Frustrated array of π junctions at offset charge 1/2 on the star lattice: moment bootstrap

On the infinite star lattice (the 3.12.12 tiling, whose triangles are joined by link bonds), each site has a phase θ and an integer charge n = −i∂/∂θ. A site has 2 triangle bonds and 1 link bond. With ν = n − 1/2 and θ_ij = θ_i − θ_j,
H = ½ Σ ν_i² + ½ Σ_triangle cos θ_ij + 0.05 Σ_link cos θ_ij.
Bound the ground-state energy per site, e.

Bounds and proved ranges are rounded outwards (lower ends down, upper ends up). Gaps come from the rounded bounds.

A first lower bound is an uncertainty relation. Let C + iS = −½ Σ_triangle exp i(θ − θ_j) − 0.05 exp i(θ − θ_link) around a site, so that C² + S² ≤ 1.1025. For A = ν − i(0.6)S, A†A ≥ 0 reads ν² ≥ 0.6C − 0.36S². A site's energy is at least ½ν² − ½C ≥ 0.18C² − 0.2C − 0.19845, so e ≥ −0.255. Using instead ν² ≥ 1/4 and C ≤ 1.05 gives −0.4.

Trial states give the upper bounds 0.0359 from a mean-field product with ⟨n⟩ = 0.50 and |⟨exp iθ⟩| = 0.63; 0.0076 from a product of clusters of 3 sites.

The bootstrap works with the moments of a large periodic lattice's ground state, which stays a ground state when averaged over the space group, complex conjugation, the global phase and (θ, ν) → (−θ, −ν). Let 1 be a neighbour of site 0 across a triangle bond and 2 be a neighbour across a link bond, with a prime for another such neighbour, and average over the choices. Products are Weyl-ordered. Then
e = ½⟨ν²⟩ + ½⟨cos(θ₀ − θ₁)⟩ + 0.025⟨cos(θ₀ − θ₂)⟩.
Minimizing this under constraints that the ground state obeys gives a lower bound. For any operators O, the matrix ⟨O†O′⟩ is positive (positivity), and ⟨[H, O]⟩ = 0 (stationarity). As no O can lower the energy, the matrix G(O, O′) = ½⟨O†[H, O′] + O′†[H, O]⟩ is positive too (stability). For example,
⟨[H, ν₀ exp i(θ₀ − θ₁)]⟩ = 1/4 + ¼⟨cos(θ₁ − θ₁′)⟩ + 0.025⟨cos(θ₁ − θ₂)⟩ − ⟨ν₀ν₁ cos(θ₀ − θ₁)⟩ + ⟨ν₀² cos(θ₀ − θ₁)⟩ − ¼⟨cos(2θ₀ − 2θ₁)⟩ − ¼⟨cos(2θ₀ − θ₁ − θ₁′)⟩ − 0.025⟨cos(2θ₀ − θ₁ − θ₂)⟩ = 0
⟨[H, ν₀ exp i(θ₀ − θ₂)]⟩ = 0.025 + ½⟨cos(θ₁ − θ₂)⟩ − ⟨ν₀ν₂ cos(θ₀ − θ₂)⟩ + ⟨ν₀² cos(θ₀ − θ₂)⟩ − 0.025⟨cos(2θ₀ − 2θ₂)⟩ − ½⟨cos(2θ₀ − θ₁ − θ₂)⟩ = 0
G(ν, ν) = −½⟨cos(θ₀ − θ₁)⟩ − 0.025⟨cos(θ₀ − θ₂)⟩
G(exp(iθ), exp(iθ)) = 1/2
G(ν exp(iθ), ν exp(iθ)) = 1/8 + (3/2)⟨ν²⟩ − ½⟨cos(θ₀ − θ₁)⟩ − 0.025⟨cos(θ₀ − θ₂)⟩
G(exp(iθ), ν exp(iθ)) = 1/4 + ⟨ν²⟩

The first rung is positivity for the operators 1, ν₀, and ν_j and exp ±iθ_0j for the 3 neighbours j of site 0. Later rungs add stationarity and stability, which grow with the moments in use, and these groups of operators (not counting any that the first rung has):
phases (22 operators): exp iθ within four steps
far (34 operators): ν and exp iθ_ij on bonds with an end within two steps
two-step (14 operators): exp iθ_ik for two-step paths ijk that contain site 0
doubles (24 operators): exp 2iθ_ij on bonds at site 0, and exp ±i(θ_ji + θ_jk) for paths ijk that contain site 0
kicks (20 operators): exp iθ_i times 1, ν_i, ν_j or exp iθ_ij on the same bonds
currents (12 operators): ν_i exp ±iθ_ij there
integers: ⟨O†N(N − 1)O′⟩ is positive for phase factors O, as N = n₀ or n₀ + n_j is a whole number
Each dual certificate is checked in interval arithmetic. Its residual is controlled by a priori bounds from ⟨ν²⟩ ≤ 1.4, which holds because e is at most the energy of n = 0.

Each row keeps the earlier constraints. Where there was a choice, the first column shows the gap that each candidate would leave, and the best was taken. Gaps to 0.0076 are relative to the best trial state's gain over the state n = 0, which is 1/8 − 0.0076 = 0.1174.
gap if added | added | moments | largest matrix | e ≥ | gap | seconds (other candidates excluded)
– | first rung | 11 | 11 | −0.1134 | 103% | 0.01
phases 103%, far 101%, two-step 99%, doubles 79%, kicks 82%, currents 83%, integers 76%, stationarity 103%, stability 103% | integers | 52 | 11 | −0.0819 | 76% | 0.02
phases 76%, far 74%, two-step 71%, doubles 54%, kicks 47%, currents 49%, stationarity 76%, stability 76% | kicks | 63 | 20 | −0.0481 | 47% | 0.05
phases 47%, far 43%, two-step 43%, doubles 41%, currents 44%, stationarity 43%, stability 42% | doubles | 114 | 35 | −0.0404 | 41% | 0.05
phases 40%, far 39%, two-step 39%, currents 31%, stationarity 39%, stability 36% | currents | 116 | 47 | −0.0293 | 31% | 0.07
phases 31%, far 26%, two-step 26%, stationarity 30%, stability 30% | two-step | 219 | 61 | −0.0230 | 26% | 0.1
phases 26%, far 26%, stationarity 23%, stability 23% | stationarity | 219 | 61 | −0.0193 | 23% | 0.2
phases 23%, far 23%, stability 22% | stability | 281 | 61 | −0.0185 | 22% | 0.4
phases 22%, far 22% | far | 545 | 93 | −0.0178 | 22% | 0.9
– | phases | 731 | 93 | −0.0178 | 22% | 0.8
The last rung has 99 stationarity equations. Its gap is 72% without integers, 30% without currents, 26% without doubles, 23% without stationarity, 23% without stability and still 22% without any one of two-step, far, kicks or phases.

Some optimal moments of the first and last rungs follow. They are uncertified, and quantities at an optimum use their unrounded values. Extremizing a moment on the last rung, with the energy held below the best trial state's, proves a range for it. A dash marks a first-rung moment that isn't in e.
moment | first rung | last rung | proved range
⟨ν²⟩ | 0.100 | 0.278 | 0.271 to 0.343
⟨cos(θ₀ − θ₁)⟩ | −0.307 | −0.295 | −0.307 to −0.238
⟨cos(θ₀ − θ₂)⟩ | −0.39 | −0.36 | −0.55 to −0.005
⟨ν₀ν₁⟩ | – | −0.10 | −0.17 to 0.11
⟨cos(2θ₀ − 2θ₁)⟩ | – | −0.05 | −0.07 to 0.13
At the last optimum, G(exp(iθ), ν exp(iθ))² ≤ G(exp(iθ), exp(iθ)) G(ν exp(iθ), ν exp(iθ)) reads 0.528² ≤ 0.500 × 0.698. Maximizing e under the same constraints, with no trial state, gives e ≤ 0.0583. In all, −0.0178 ≤ e ≤ 0.0076.

With integers, kicks, doubles, currents and two-step added, at other Josephson couplings:
factor | e ≥ | trial state's e | ⟨ν²⟩
1/4 | 0.0912 | 0.1010 | 0.249 to 0.285
1/2 | 0.055 | 0.073 | 0.249 to 0.325
2 | −0.197 | −0.147 | 0.25 to 0.54
4 | −0.571 | −0.507 | 0.27 to 0.77